When does the tail 1/r³ outside a hard core first bind in four dimensions, ℓ = 0? Pointwise and averaged bounds

Take H = −∇² − g v(r) (ħ = 1, mass ½) in the continuum in four dimensions, with v(r) = 1/r³ outside a hard core at r = 1, where the wavefunction vanishes. Bound states with ℓ = 0 appear at g = g₁, g₂, …. Write the radial function at zero energy as f/r², and bound g₁ by iterating from f₀ = 1 − 1/r. Compare the start 1 − 1/r², and the case of ℓ = 1.

Bounds are rounded outwards (lower ones down, upper ones up), and Temple's parameter ρ is rounded down. Errors and gaps come from the printed numbers.

Let h = Gf be the bounded solution of −h″ + h′/r = v f with h(1) = 0. G has a positive kernel and eigenvalues 1/gⱼ, so g₁ lies between the extremes of f/Gf for any positive f (Collatz–Wielandt). Put fₙ₊₁ = Gfₙ.

v f₀ = 1/r³ − 1/r⁴
f₁ = 5/24 − 1/(3r) + 1/(8r²)
f₀/f₁ has its minimum 1/(5/24) = 24/5 = 4.8 at r = ∞, and has its maximum, from the slopes, 1/(1/12) = 12 at r = 1. Indeed f₀ − (24/5)f₁ = 3z(1 − z)/5 ≥ 0, with z = 1/r.
v f₁ = 5/(24r³) − 1/(3r⁴) + 1/(8r⁵)
f₂ = 13/360 − 5/(72r) + 1/(24r²) − 1/(120r³)
f₁/f₂ has its minimum (5/24)/(13/360) = 75/13 ≈ 5.7692 at r = ∞, and has its maximum, from the slopes, (1/12)/(1/90) = 15/2 = 7.5 at r = 1. Indeed f₁ − (75/13)f₂ = z(1 − z)(7 − 5z)/104 ≥ 0, with z = 1/r.
v f₂ = 13/(360r³) − 5/(72r⁴) + 1/(24r⁵) − 1/(120r⁶)
f₃ = 5/864 − 13/(1080r) + 5/(576r²) − 1/(360r³) + 1/(2880r⁴)
f₂/f₃ has its minimum (13/360)/(5/864) = 156/25 = 6.24 at r = ∞, and has its maximum, from the slopes, (1/90)/(7/4320) = 48/7 ≈ 6.8571 at r = 1. Then f₄ is found in the same way, but not written out.

G is symmetric, so aᵢ₊ⱼ = ∫₁^∞ v fᵢ fⱼ dr/r depends only on i + j, and each aₖ/aₖ₊₁ is a Rayleigh quotient above g₁.
a₀ = 1/3 − 1/2 + 1/5 = 1/30 ≈ 0.03333333
a₁ = 5/72 − 13/96 + 11/120 − 1/48 = 7/1440 ≈ 0.004861111, a₀/a₁ = 48/7 ≈ 6.857143
a₂ = 13/1080 − 19/720 + 1/45 − 1/120 + 1/840 = 11/15120 ≈ 0.0007275132, a₁/a₂ = 147/22 ≈ 6.681818
a₃ = 5/2592 − 77/17280 + 179/43200 − 11/5760 + 1/2240 − 1/23040 = 797/7257600 ≈ 0.0001098159, a₂/a₃ = 5280/797 ≈ 6.624843
a₄ = 407/1360800 − 641/907200 + 89/129600 − 1/2880 + 1/10080 − 19/1209600 + 1/907200 = 181/10886400 ≈ 0.00001662625, a₃/a₄ = 2391/362 ≈ 6.604972

Temple's inequality needs a number ρ ≤ g₂. Here Tr G = ∫₁^∞ r v (1 − 1/r²) dr/2 = 1/3 ≈ 0.33333, so g₁ ≤ a₁/a₂ ≤ 6.682 gives g₂ ≥ 1/(1/3 − 1/6.682) ≥ 5.44, which is no use, being below g₁. Likewise Tr G² = 1/36 ≈ 0.027778 gives g₂ ≥ 13.6. With ρ = 13.6, g₁ ≥ (ρaₖ₊₁ − aₖ)/(ρaₖ₊₂ − aₖ₊₁) if the numerator is positive, and k = 0 gives about 0.0327778/0.00503307. The row for fₙ gives the extremes of fₙ₋₁/fₙ, and then Temple's lower and Rayleigh's upper bound from the unrounded moments up to a₂ₙ, each pair with its relative gap.

iterate | least ratio | greatest | gap/g₁ | Temple | Rayleigh | gap/g₁
f₁ | 4.80 | 12.00 | 109% | 6.512 | 6.682 | 2.6%
f₂ | 5.76 | 7.50 | 26% | 6.5862 | 6.605 | 0.29%
f₃ | 6.24 | 6.86 | 9.4% | 6.59272 | 6.5952 | 0.038%
f₄ | 6.44 | 6.682 | 3.7% | 6.59352 | 6.59387 | 0.0053%

A validated node count gives 6.593654 < g₁ < 6.593655, and g₂ ≈ 17.71. Measured from the middle of that interval, the last step divided the least ratio's error by 2.3 and Rayleigh's by 7.2. Knowing g₂ ≥ 17.7 would raise Temple's bound at f₂ to 6.59314, and cut its error from 0.11% to 0.0078%.

Starting instead from f₀ = 1 − 1/r²:
v f₀ = 1/r³ − 1/r⁵
f₁ = 4/15 − 1/(3r) + 1/(15r³)
f₀/f₁ has its minimum 1/(4/15) = 15/4 = 3.75 at r = ∞, and has its maximum, from the slopes, 2/(2/15) = 15 at r = 1. Indeed f₀ − (15/4)f₁ = z(1 − z)(5 + z)/4 ≥ 0, with z = 1/r.
v f₁ = 4/(15r³) − 1/(3r⁴) + 1/(15r⁶)
f₂ = 1/20 − 4/(45r) + 1/(24r²) − 1/(360r⁴)
f₁/f₂ has its minimum (4/15)/(1/20) = 16/3 ≈ 5.3333 at r = ∞, and has its maximum, from the slopes, (2/15)/(1/60) = 8 at r = 1. Indeed f₁ − (16/3)f₂ = z(1 − z)(19 − 11z − 2z²)/135 ≥ 0, with z = 1/r.
a₀ = 1/3 − 2/5 + 1/7 = 8/105 ≈ 0.07619048
a₁ = 4/45 − 1/12 − 4/75 + 1/15 − 1/120 = 19/1800 ≈ 0.01055556, a₀/a₁ = 960/133 ≈ 7.218045
a₂ = 1/60 − 1/45 − 1/600 + 2/135 − 2/315 + 1/3240 = 22/14175 ≈ 0.001552028, a₁/a₂ = 1197/176 ≈ 6.801136
So a₁/a₂ gives g₁ ≤ 6.81, an error of 3.3% instead of 1.3%, and f₁/f₂ lies between 5.33 and 8.00, a gap of 40% instead of 26%.

For ℓ = 1, the radial function is f/r³, −h″ + 3h′/r = v f with h(1) = 0, and aᵢ₊ⱼ = ∫₁^∞ v fᵢ fⱼ dr/r³. From f₀ = 1 − 1/r:
v f₀ = 1/r³ − 1/r⁴
f₁ = 7/60 − 1/(5r) + 1/(12r²)
f₀/f₁ has its minimum 1/(7/60) = 60/7 ≈ 8.5714 at r = ∞, and has its maximum, from the slopes, 1/(1/30) = 30 at r = 1. Indeed f₀ − (60/7)f₁ = 5z(1 − z)/7 ≥ 0, with z = 1/r.
v f₁ = 7/(60r³) − 1/(5r⁴) + 1/(12r⁵)
f₂ = 67/6300 − 7/(300r) + 1/(60r²) − 1/(252r³)
f₁/f₂ has its minimum (7/60)/(67/6300) = 735/67 ≈ 10.970 at r = ∞, and has its maximum, from the slopes, (1/30)/(1/525) = 35/2 = 17.5 at r = 1. Indeed f₁ − (735/67)f₂ = 5z(1 − z)(9 − 7z)/804 ≥ 0, with z = 1/r.
a₀ = 1/5 − 1/3 + 1/7 = 1/105 ≈ 0.009523810
a₁ = 7/300 − 19/360 + 17/420 − 1/96 = 31/50400 ≈ 0.0006150794, a₀/a₁ = 480/31 ≈ 15.48387
a₂ = 67/31500 − 107/18900 + 1/175 − 13/5040 + 1/2268 = 47/1134000 ≈ 0.00004144621, a₁/a₂ = 1395/94 ≈ 14.84043
a₃ = 859/5040000 − 143/288000 + 57/98000 − 23/67200 + 37/362880 − 1/80640 = 451/158760000 ≈ 2.840766×10⁻⁶, a₂/a₃ = 6580/451 ≈ 14.58980
a₄ = 367/1871100000 ≈ 1.961413×10⁻⁷, a₃/a₄ = 74415/5138 ≈ 14.48326
Tr G² = 1/150 ≈ 0.0066667 and g₁ ≤ a₁/a₂ ≤ 14.85 allow ρ = 21.6. Temple's quotient at f₂ is about 0.0000199143/(1.39589×10⁻⁶), so the moments give 14.26 ≤ g₁ ≤ 14.484, while f₁/f₂ lies between 10.9 and 17.5. These gaps are 1.6% and 46% of the node count's g₁ ≈ 14.40.